Combining N-representability conditions on a budget: the valence electrons of MgC⁻ at 4.60 Å

MgC⁻, with its nuclei 4.60 Å apart along z. We keep 7 electrons in 8 localized ROHF/cc-pVDZ orbitals of the quartet, and freeze the other 12. Filled in the mean field: 1 = s(C), 2 = s(Mg). Half filled: 3 = px(C), 4 = py(C), 5 = pz(C). Empty: 6 = px(Mg), 7 = py(Mg), 8 = pz(Mg).

H = Σ h_pq E_pq + ½ Σ (pq|rs)(E_pq E_rs − δ_qr E_ps), where E_pq = a_p†a_q + b_p†b_q, and a and b annihilate up and down electrons. Our bounds are for this finite model, defined by these rounded integrals, with h_pq = h_qp, (pq|rs) = (qp|rs) = (rs|pq) and all others zero. Repulsion integrals under 2 were replaced by their mean field. All energies are in millihartree.
h11 = −2460, h22 = −961, h33 = −2050, h44 = −2050, h55 = −1973, h66 = −825, h77 = −825, h88 = −980, h12 = −5, h15 = −10, h18 = 86, h25 = 42, h28 = −106, h36 = 65, h47 = 65, h58 = −270
(11|11) = 544, (11|22) = 109, (11|33) = 510, (11|44) = 510, (11|55) = 480, (11|66) = 112, (11|77) = 112, (11|88) = 160, (22|22) = 277, (22|33) = 108, (22|44) = 108, (22|55) = 116, (22|66) = 252, (22|77) = 252, (22|88) = 243, (33|33) = 515, (33|44) = 464, (33|55) = 438, (33|66) = 110, (33|77) = 110, (33|88) = 153, (44|44) = 515, (44|55) = 438, (44|66) = 110, (44|77) = 110, (44|88) = 153, (55|55) = 461, (55|66) = 118, (55|77) = 118, (55|88) = 165, (66|66) = 254, (66|77) = 225, (66|88) = 220, (77|77) = 254, (77|88) = 220, (88|88) = 247
(13|13) = 105, (14|14) = 105, (15|15) = 97, (18|18) = 9, (25|25) = 2, (26|26) = 55, (27|27) = 55, (28|28) = 49, (34|34) = 26, (35|35) = 24, (38|38) = 2, (45|45) = 24, (48|48) = 2, (58|58) = 28, (67|67) = 14, (68|68) = 14, (78|78) = 14
(11|15) = 6, (11|18) = −25, (11|25) = −10, (11|28) = 22, (11|36) = −22, (11|47) = −22, (11|58) = 93, (22|15) = −13, (22|25) = 5, (22|28) = −5, (22|36) = 5, (22|47) = 5, (22|58) = −25, (33|15) = 9, (33|18) = −22, (33|25) = −9, (33|28) = 21, (33|36) = −22, (33|47) = −19, (33|58) = 81, (44|15) = 9, (44|18) = −22, (44|25) = −9, (44|28) = 21, (44|36) = −19, (44|47) = −22, (44|58) = 81, (55|15) = 11, (55|18) = −18, (55|25) = −10, (55|28) = 23, (55|36) = −17, (55|47) = −17, (55|58) = 83, (66|15) = −12, (66|25) = 3, (66|28) = 6, (66|36) = 5, (66|47) = 4, (66|58) = −21, (77|15) = −12, (77|25) = 3, (77|28) = 6, (77|36) = 4, (77|47) = 5, (77|58) = −21, (88|15) = −18, (88|18) = −2, (88|28) = 15, (88|36) = 2, (88|47) = 2, (88|58) = −15
(12|28) = 2, (13|16) = −6, (13|26) = 3, (13|35) = 4, (13|38) = −5, (13|68) = 2, (14|17) = −6, (14|27) = 3, (14|45) = 4, (14|48) = −5, (14|78) = 2, (15|18) = 25, (15|25) = 2, (15|28) = −5, (15|36) = −2, (15|47) = −2, (15|58) = 5, (18|58) = −6, (23|26) = 2, (24|27) = 2, (25|28) = −9, (25|58) = −2, (26|68) = 5, (27|78) = 5, (35|38) = 6, (36|58) = −5, (45|48) = 6, (47|58) = −5, (56|68) = −3, (57|78) = −3

What is the best lower bound on the energy E of the lowest quartet that we can find, if the conditions that we add to P, Q and G may cost 6000 in all? The variational 2-RDM (two-electron reduced density matrix) lower bound, or bootstrap, is a semidefinite program. Its unknowns are the one- and two-body moments (expectation values), and it minimizes ⟨H⟩ under conditions that the true state meets. The moments that it finds, the minimizer, need not be those of any state. They can be taken real, and averaged over spin rotations and the changes of orbitals' signs that leave H unchanged. For an open shell, averaging over rotations makes the program smaller but the bound weaker. We start with the sum rules ⟨N⟩ = 7, ⟨E_pq N⟩ = 7⟨E_pq⟩ and ⟨S²⟩ = 15/4, and with ⟨O†O⟩ ≥ 0 for every O that removes two electrons (the P condition), adds two (Q) or moves one (G).

For orbital 1, say, α1 = a1†a1, β1 = b1†b1, α1′ = 1 − α1, n1 = E11, m1 = 2 − n1, q1 = n1 − 1, S1 is its spin, and z1, s1 and d1 project on zero, single and double occupation. A configuration lists the number of electrons in each orbital. The upper bound comes from a trial state, here the lowest quartet eigenvector, at −7063.798. Its main configurations, with their weights rounded down, are 22111000 92.5%, 20111200 2.6%, 20111020 2.6%, 20111002 1.4%, 21111001 0.11%, 20112001 0.09%. Numbers are computed in floating point unless they are called proved. Proved bounds are rounded outwards. Unproved energies and gains can be off by 1 in their last digit, as we round them so that they add up. Working uses the printed numbers, an expectation value given without working uses the unrounded moments, and a 0 may be a small number rounded.

P, Q and G give −7085.811, which leaves a gap of 22.013. We show a few of the moments, rounded, in units of 10⁻³. We mostly pick ones that differ a lot from the trial state's, or that a test below depends on.
moment | meaning | trial state | minimizer
n6 | electrons in px(Mg) | 55 | 179
n7 | electrons in py(Mg) | 55 | 179
z1 | s(C) empty | 1 | 16
m2n6 | holes in s(Mg) times electrons in px(Mg) | 109 | 199
m2n8 | holes in s(Mg) times electrons in pz(Mg) | 61 | 169
q3q4 | excess electrons in px(C) times excess electrons in py(C) | 0 | −41
E85 | an electron from pz(C) to pz(Mg) | −25 | −7
Against the trial state, the minimizer changes the terms of H that move no electrons by +21.94. Among the others, it saves most on moving an electron from pz(C) to pz(Mg) (−11.02), then a pair from s(Mg) to pz(Mg) (−5.68), then a pair from s(C) to px(C) (−4.16).

Erdahl's T1 condition is ⟨O†O + OO†⟩ ≥ 0 for any sum O of products of three annihilators. The three-body terms cancel. T2 is like T1, but for products of a creator followed by two annihilators. The negative eigenvalues of the whole T1 matrix, over spin orbitals, add up to −464 in those units, with most weight on products of the orbitals 158 (10%), 236 (7%), 247 (7%) and 228 (4%). Those of T2 add up to −3268, led by 2†23 (2%), 2†24 (2%), 8†58 (2%) and 2†18 (2%).

To find the numbered tests, we scan thousands of simple inequalities at the minimizer, and pick a few that it breaks, favouring short ones with a large estimated gain.

(1) X = n6 + n7 + n8 − m2, the electrons in s(Mg), px(Mg), py(Mg) and pz(Mg) less 2, takes integer values, so X² ≥ X.
⟨X⟩ = ⟨n6 + n7 + n8 − m2⟩ = 179 + 179 + 102 − 217 = 243
⟨X²⟩ = ⟨m2 + n6 + n7 + n8 + 2 z2 + 2 d6 + 2 d7 + 2 d8 − 2 m2n6 − 2 m2n7 − 2 m2n8 + 2 n6n7 + 2 n6n8 + 2 n7n8⟩ = 217 + 179 + 179 + 102 + 2(103) + 2(39) + 2(39) + 2(39) − 2(199) − 2(199) − 2(169) + 2(2) + 2(33) + 2(33) = 119
⟨½X(X − 1)⟩ = ½(119) − ½(243) = −62, which is impossible. The trial state gives 1.6.

(2) X = β6 + β7 + α8 − α2′ takes integer values, so X(X − 1) ≥ 0.
⟨½X(X − 1)⟩ = ⟨α2′ − α2′β6 − α2′β7 − α2′α8 + β6β7 + β6α8 + β7α8⟩ = 109 − 52 − 52 − 42 + 1 + 6 + 6 = −24, which is impossible. The trial state gives 0.8.

(3) The spin of py(C) can couple to s(C) only while that holds one electron, and S1·S4 is −¾ in a singlet and ¼ in a triplet. So S1·S4 ≤ ¼ s1.
⟨¼ s1 − S1·S4⟩ = ¼(1) − 4 = −3.75, which is impossible. The trial state gives 0.1.

(4) X = −q3 − q4 − q5, or 3 less the electrons in px(C), py(C) and pz(C), takes integer values, so X² ≥ X.
⟨X⟩ = ⟨−q3 − q4 − q5⟩ = −(−80) − (−80) − (−52) = 212
⟨X²⟩ = ⟨3 − s3 − s4 − s5 + 2 q3q4 + 2 q3q5 + 2 q4q5⟩ = 3000 − 919 − 919 − 938 + 2(−41) + 2(−2) + 2(−2) = 134
⟨½X(X − 1)⟩ = ½(134) − ½(212) = −39, which is impossible. The trial state gives 2.8.

Braces limit O to some orbitals. Three sets in braces give the orbitals for each of O's three factors. Doublet or quartet limits O to that spin. We can ask that a few orbitals have a positive reduced density matrix, with only the electron numbers and spins that the other orbitals can complete. Its higher moments are new unknowns, shared with any other condition on those orbitals. Three-positivity is ⟨O†O⟩ ≥ 0 for every O with terms of degree one and three, with the three-body moments as new unknowns.
A condition's cost is its number of Lagrange multipliers: one for an equation or inequality, and r(r + 1)/2 for each spin block with r rows, which makes 6304 for P, Q and G. Its least eigenvalue is that of its matrix at the current minimizer, in the moments' units, with a row for each distinct product of operators. Its gain is the rise in the bound when we add it and solve again. A density matrix has a row for each allowed state. Higher moments are chosen to make the least eigenvalue as large as possible, even where kept conditions share them.
These are the candidates, each tried on its own. Some come from the tests. The others are of types drawn at random, with any orbitals picked from many choices for a large estimated gain, at this minimizer or at the one with another candidate added.
condition | cost | least eigenvalue | gain
(a) (3) for every choice of orbitals | 56 | – | 1.263
(b) T1 on {1,2,4,5,8} | 875 | −15 | 0.754
(c) density matrix of {2,6,7,8} | 878 | −0.53 | 6.855
(d) three-positivity on {1,3,4} | 1094 | −2.9 | 1.060
(e) quartet T2 on {1,2,4,5,8} | 1275 | −11 | 0.441
(f) density matrices of {2,3,4,5} and {2,3,4,7} | 1756 | −0.86 | 1.645
(g) T1 on {1,2,3,4,5,8} | 2695 | −15 | 1.852
(h) T2 on {5,6,7,8}†{3,4}{3,5,6,7,8} | 3592 | −36 | 1.365

Do the gains add? We try some pairs.
conditions | cost | sum of their gains | gain together
(a) and (c) | 934 | 8.118 | 8.898
(a) and (d) | 1150 | 2.323 | 1.980
(a) and (e) | 1331 | 1.704 | 1.927
(b) and (c) | 1753 | 7.609 | 8.373
(b) and (d) | 1969 | 1.814 | 1.797
(b) and (e) | 2150 | 1.195 | 0.990
(b) and (f) | 2631 | 2.399 | 3.011
(b) and (h) | 4467 | 2.119 | 1.900
(c) and (f) | 2634 | 8.500 | 8.206
(c) and (g) | 3573 | 8.707 | 9.002
(d) and (h) | 4686 | 2.425 | 2.189
(e) and (g) | 3970 | 2.293 | 2.103
Of these pairs, (a) and (d) overlap most, by 0.343. (a) and (c) help each other most, by 0.780.

These are all the combinations that fit the budget and leave no room for another candidate.
conditions | cost | sum of their gains | gain together
(a), (b), (c), (d), (e) and (f) | 5934 | 12.018 | 11.161
(a), (b), (c), (d) and (g) | 5598 | 11.784 | 10.767
(a), (b), (c), (e) and (g) | 5779 | 11.165 | 11.086
(a), (b), (c) and (h) | 5401 | 10.237 | 11.317
(a), (b), (d), (e) and (g) | 5995 | 5.370 | 3.573
(a), (b), (d) and (h) | 5617 | 4.442 | 3.658
(a), (b), (e) and (h) | 5798 | 3.823 | 3.887
(a), (b), (f) and (g) | 5382 | 5.514 | 6.314
(a), (c), (d), (e) and (g) | 5998 | 11.471 | 11.086
(a), (c), (d) and (h) | 5620 | 10.543 | 10.784
(a), (c), (e) and (h) | 5801 | 9.924 | 11.096
(a), (c), (f) and (g) | 5385 | 11.615 | 11.074
(a), (d), (f) and (g) | 5601 | 5.820 | 6.348
(a), (e), (f) and (g) | 5782 | 5.201 | 6.532
(a), (f) and (h) | 5404 | 4.273 | 4.256
(d), (e) and (h) | 5961 | 2.866 | 2.735
We keep (a), (b), (c) and (h). Adding up the separate gains would have chosen (a), (b), (c), (d), (e) and (f), and lost 0.156.

The gap is now 10.696. What is still wrong with the minimizer? The unit is now 10⁻⁴.
moment | meaning | trial state | minimizer
n8 | electrons in pz(Mg) | 335 | 1267
z1 | s(C) empty | 12 | 76
z2 | s(Mg) empty | 695 | 875
S5·S8 | spin correlation of pz(C) and pz(Mg) | −4 | −485
E85 | an electron from pz(C) to pz(Mg) | −246 | −807
Against the trial state, the minimizer changes the terms of H that move no electrons by +29.87. Among the others, it saves most on moving an electron from pz(C) to pz(Mg) (−20.23).

The negative eigenvalues of T1 add up to −1877, led by 226 (8%), 227 (7%), 133 (7%) and 358 (6%). Those of T2 add up to −15031, led by 2†25 (2%), 8†58 (2%), 8†45 (2%) and 2†23 (2%).

(5) While s(Mg) holds one electron, the other orbitals have spin 1 or 2, to make 3/2 in all. Then S2·S = ½(S² + S2² − (S − S2)²) is 5/4 or −¾. So S2·S ≤ (5/4) s2.
⟨S2·S⟩ = ⟨¾ s2 + S1·S2 + S2·S3 + S2·S4 + S2·S5 + S2·S6 + S2·S7 + S2·S8⟩ = ¾(355) + 3 + 89 + 89 + 89 + 49 + 50 + 15 ≈ 650
⟨(5/4) s2 − S2·S⟩ = (5/4)(355) − 650 ≈ −206, which is impossible. The trial state gives 8.3.

(6) W = S1·S8 − S1·S3 vanishes unless s(C) has an unpaired electron. If only orbital 8 has one too, W ≥ −¾, and if only 3 has, W ≥ −¼. If both have, W is 0 in the quartet and ±½√3 in the doublets. So, rounding down, W ≥ −⅞ s1.
⟨⅞ s1 + S1·S8 − S1·S3⟩ = ⅞(11) + (−21) − 3 ≈ −14.4, which is impossible. The trial state gives 7.6.

T2′ extends T2 by letting each of its two squares add its own single annihilators, on any of the same orbitals, to O.
Leaving out each addition in turn would lose 1.875, 0.879, 8.002 and 1.231. For comparison, P, Q and G would leave 19.304 with all of T1 at a cost of 15792, or 9.386 with all of T2′ at a cost of 164856.

For the member of the multiplet with Sz = S, which S₊ annihilates, instead of the average over rotations, P, Q and G alone would cost 18200 and leave an energy gap of 5.244.

For the conditions that we kept, the Lagrange multipliers write H as a constant plus terms with nonnegative expectation values (a sum-of-squares certificate, too long to print). Rounding them and the trial state, checking in exact arithmetic and rounding the result outwards proves −7074.495 ≤ E ≤ −7063.798.
Evaluating the certificate in the trial state shows where the remaining gap is, rounded so as to add up: 0.928 in P, 0.389 in Q, 7.352 in G, 0.058 in (3) for every choice of orbitals, 0.869 in T1 on {1,2,4,5,8}, 0.612 in the density matrix of {2,6,7,8} and 0.488 in T2 on {5,6,7,8}†{3,4}{3,5,6,7,8}.